Three proposed lower bounds for three attracting masses, 1, 2 and 7

In the 3D continuum (ħ = 1), three particles with masses 1, 2 and 7 have
H = p₁²/2 + p₂²/4 + p₃²/14 − 2/r₁₂ − 2/r₁₃ − 5/r₂₃.
E is the bottom of the spectrum at zero total momentum.
Test these claims.
(a) With reduced masses 2/3, 7/8 and 14/9, no pair can lie below its own ground state, so E ≥ −4/3 − 7/4 − 175/9.
(b) Replace each −g/r by its tangent in r², −3g/(2d) + gr²/(2d³), with g/d³ = 4mᵢmⱼ. All six modes then have frequency √40, so E ≥ 3√40 − 1.5·(32^(1/3) + 112^(1/3) + 1400^(1/3)).
(c) The local energy of exp(−2r₁₂/3 − 7r₁₃/8 − 35r₂₃/9) is at least its value for a large triangle, where the 1/r terms vanish and no cosine exceeds 1: E ≥ (−4/3 − 7/4 − 175/9 − 7/3 − 140/27 − 35/18)/4.

Final and intermediate bounds are rounded outwards (lower ones down, upper ones up) unless marked otherwise, with their coefficients rounded in the safe direction. The gap comes from the printed bounds.

1. A trial state. Any state's mean energy bounds E from above. Put r₁₂ = x + y, r₁₃ = x + z, r₂₃ = y + z, with volume r₁₂r₁₃r₂₃ dx dy dz. For the weight exp(−αx − βy − γz), let Π = αβγ. In units of 1/Π³, the overlap (the integral of 1) is 2(α + β + γ)(αβ + αγ + βγ) − 4Π, and the integral of 1/r₁₂ is 2α²β² + (α + β + γ)Π. By parts, ψ = e^(−F) has ⟨p²⟩ = ⟨∇²F⟩/2. Take ψ = exp(−r₁₂/2 − r₁₃ − 7r₂₃/2).
ψ² has (α, β, γ) = (3, 8, 9), Π = 216 and overlap 2·20·123 − 4·216 = 4056. 1/r₁₂ gives 2·24² + 4320 = 5472, 1/r₁₃ gives 2·27² + 4320 = 5778 and 1/r₂₃ gives 2·72² + 4320 = 14688.
Then p₁² gives (1/2)·5472 + 5778 = 8514, p₂² gives (1/2)·5472 + (7/2)·14688 = 54144 and p₃² gives 5778 + (7/2)·14688 = 57186. The kinetic energy is (1/2)·8514 + (1/4)·54144 + (1/14)·57186 = 153144/7 and the net attraction is 2·5472 + 2·5778 + 5·14688 = 95940.
Multiplying the exponents by λ gives ⟨H⟩ ≤ 5.3940λ² − 23.653λ. At λ ≈ 2.193, E ≤ −23.653²/(4·5.3940) ≤ −25.92.

2. A bound that holds. Each of these momenta is conjugate to its pair's separation, and is squared using p₁ + p₂ + p₃ = 0:
k₁₂ = 0.9p₁ − p₂/10, k₁₂² = 0.9p₁² + p₂²/10 − 0.09p₃²
k₁₃ = 0.95p₁ − p₃/20, k₁₃² = 0.95p₁² − 0.0475p₂² + p₃²/20
k₂₃ = 0.73p₂ − 0.27p₃, k₂₃² = −0.1971p₁² + 0.73p₂² + 0.27p₃²
The kinetic energy is at least 0.319k₁₂² + 0.289k₁₃² + 0.317k₂₃², term by term:
p₁²: 0.9·0.319 + 0.95·0.289 − 0.1971·0.317 ≤ 1/2
p₂²: 0.1·0.319 − 0.0475·0.289 + 0.73·0.317 ≤ 1/4
p₃²: −0.09·0.319 + 0.05·0.289 + 0.27·0.317 ≤ 1/14
As ak² − g/r ≥ −g²/(4a), E ≥ −(4/0.319 + 4/0.289 + 25/0.317)/4 ≥ −26.32.

3. The claims.
(a) comes to −22.53 (rounded down), and is false: the trial state lies at least 3.39 below it. At zero total momentum the pairs' kinetic energies add up to the total only with the weights (mᵢ + mⱼ)/10, which are 3/10, 4/5 and 9/10.
(b) comes to −9.80 (rounded down), and is false: the trial state lies at least 16.12 below it. −1/r is concave in r², so its tangents lie above it, and the number is an upper bound.
(c) comes to −8.00 (rounded down), and is false: the trial state lies at least 17.92 below it. Those exponents are half the cusp values, so −1/r₁₂ − 1/r₁₃ − 5/(2r₂₃) is left over and the local energy has no lower bound.

Result: −26.32 ≤ E ≤ −25.92. The gap is 1.5% of the trial state's total binding, 25.92.